The fifth electron miniband of a GaAs/AlGaAs superlattice with ten layers in 41 nm

At zero in-plane momentum, an electron's envelope u(z) has H = −(d/dz) p (d/dz) + V, with p = (38.1/m) meV nm² for a relative mass m. These model layers repeat without end:

layer | material | d (nm) | V (meV) | m
1 | Al0.3Ga0.7As | 0.8 | 250 | 0.092
2 | GaAs | 6 | 0 | 0.067
3 | Al0.2Ga0.8As | 2.5 | 165 | 0.084
4 | Al0.1Ga0.9As | 7 | 85 | 0.075
5 | Al0.2Ga0.8As | 3 | 165 | 0.084
6 | GaAs | 6 | 0 | 0.067
7 | Al0.2Ga0.8As | 1.2 | 165 | 0.084
8 | GaAs | 6 | 0 | 0.067
9 | Al0.2Ga0.8As | 1.5 | 165 | 0.084
10 | GaAs | 7 | 0 | 0.067

Enclose miniband 5 for all Bloch vectors, in meV.

All bounds are rounded outwards (lower ones down, upper ones up). Widths, gaps and percentages come from the printed bounds.

A free (Neumann) cut lets u jump, so it can only lower the levels. A hard (Dirichlet) one forces u = 0, and can only raise them. Neither leaves any dependence on the Bloch vector. Cutting all ten interfaces leaves boxes with levels V + p(jπ/d)², from j = 0 if free and j = 1 if hard. Here p ≈ 414.13, 568.66, 453.57, 508.00, 453.57, 568.66, 453.57, 568.66, 453.57, 568.66 and pπ²/d² ≈ 6386.4, 155.90, 716.25, 102.32, 497.40, 155.90, 3108.7, 155.90, 1989.6, 114.54. Rounded outwards, the free levels start 0, 0, 0, 0, 85, 114 and the hard ones 115, 156, 156, 156, 188, 459.

Cutting through the middles of layers 1, 3, 5, 7 and 9 leaves five wells.

between layers | lowest free levels ≥ | lowest hard levels ≤
1 and 3 | 31.0, 166.2 | 91.3, 368.5
3 and 5 | 103.7, 177.2 | 137.6, 296.3
5 and 7 | 31.5, 159.6 | 83.6, 336.7
7 and 9 | 25.6, 158.7 | 97.4, 392.4
9 and 1 | 22.4, 133.4 | 79.5, 319.2

Sorted, these put miniband 5 in [103.7, 137.6] and miniband 6 above 133.4, which doesn't separate them.

Each level is certified by a count. A layer's solution with end values u and w gives ⟨H − E⟩ = a(u² + w²) − 2buw, where q = √(|E − V|/p), a = pq cot qd and b = pq/sin qd (hyperbolic if E < V). Adding these forms gives an exact Schur complement, a cyclic matrix in which neighbouring interfaces couple by −b (the last by +b if u is antiperiodic). So the levels below E number Σ ⌊qd/π⌋, over layers with E > V, plus that matrix's negative pivots (Wittrick–Williams).

By Floquet theory the bottom of miniband 5 is the fifth periodic level. At E = 118.5, with p and q unrounded in the later columns:

layer | E − V | q | qd | a | b
1 | −131.5 | 0.5635 | 0.451 | 552.26 | 500.54
2 | 118.5 | 0.4565 | 2.739 | −609.50 | 662.48
3 | −46.5 | 0.3202 | 0.800 | 218.62 | 163.41
4 | 33.5 | 0.2568 | 1.798 | −30.10 | 133.88
5 | −46.5 | 0.3202 | 0.961 | 195.06 | 130.22
6 | 118.5 | 0.4565 | 2.739 | −609.50 | 662.48
7 | −46.5 | 0.3202 | 0.384 | 396.40 | 368.83
8 | 118.5 | 0.4565 | 2.739 | −609.50 | 662.48
9 | −46.5 | 0.3202 | 0.480 | 325.28 | 291.06
10 | 118.5 | 0.4565 | 3.195 | 4815.19 | −4822.18

From the interface before layer 1, the diagonal is 5367.45, −57.24, −390.88, 188.52, 164.96, −414.44, −213.10, −213.10, −284.22, 5140.47 and the corner entry 4822.18. These rounded entries have pivots 5367, −104, 3832, 182, 66.2, −670, 441, −521, 558, 15.3, of the same signs as the exact ones, so the count is 1 + 3 = 4 and the bottom is above 118.5.

The top of miniband 5 is the fifth antiperiodic level. At E = 121.3:

layer | E − V | q | qd | a | b
1 | −128.7 | 0.5575 | 0.446 | 551.54 | 500.89
2 | 121.3 | 0.4619 | 2.771 | −676.21 | 725.42
3 | −43.7 | 0.3104 | 0.776 | 216.46 | 164.42
4 | 36.3 | 0.2673 | 1.871 | −42.07 | 142.16
5 | −43.7 | 0.3104 | 0.931 | 192.56 | 131.37
6 | 121.3 | 0.4619 | 2.771 | −676.21 | 725.42
7 | −43.7 | 0.3104 | 0.372 | 395.30 | 369.38
8 | 121.3 | 0.4619 | 2.771 | −676.21 | 725.42
9 | −43.7 | 0.3104 | 0.466 | 323.92 | 291.73
10 | 121.3 | 0.4619 | 3.233 | 2865.80 | −2877.81

From the interface before layer 1, the diagonal is 3417.34, −124.67, −459.75, 174.39, 150.49, −483.65, −280.91, −280.91, −352.29, 3189.72 and the corner entry −2877.81. These rounded entries have pivots 3417, −198, 2197, 162, 25.8, −1152, 176, −1057, 145, −46.3, of the same signs as the exact ones, so the count is 1 + 4 = 5 and the top is below 121.3.

Bisecting on the same count gives the levels for each choice of cut:

cut at | bottom ≥ | top ≤ | excess over the last row's width | time
every interface | 85 | 188 | 3743% | –
every barrier | 103.7 | 137.6 | 1165% | 1.1 s
middle of layer 1 only | 117.94 | 122.62 | 75% | 0.2 s on average
middle of layer 2 only | 86.8 | 154.9 | 2441% | –
middle of layer 3 only | 109.9 | 127.2 | 546% | –
middle of layer 4 only | 118.4 | 157.0 | 1340% | –
middle of layer 5 only | 111.6 | 126.4 | 452% | –
middle of layer 6 only | 87.9 | 156.0 | 2441% | –
middle of layer 7 only | 118.06 | 121.72 | 37% | –
middle of layer 8 only | 80.0 | 155.3 | 2710% | –
middle of layer 9 only | 118.51 | 121.27 | 3.0% | –
middle of layer 10 only | 81.0 | 155.3 | 2672% | –
no cut | 118.59 | 121.27 | – | 0.2 s

The free cut in layer 3 loses about 8.7 at the bottom. Adding γu² just after it and subtracting γu² just before it changes nothing in the uncut crystal, but makes the bound 116.07 at γ = 100, 118.58 at γ = 210 and 97.96 at γ = 410 meV nm. These γ are chosen from the uncut crystal's edge state, as about half, once and twice its p(du/dz)/u ≈ 205 there.

With no cut, the bottom is also at most 118.60 and the top at least 121.26, so the width lies in [2.66, 2.68]. Miniband 4 ends in [80.03, 80.04], so the gap below lies in [38.55, 38.57]. Miniband 6 starts in [157.01, 157.02], so the gap above lies in [35.74, 35.76].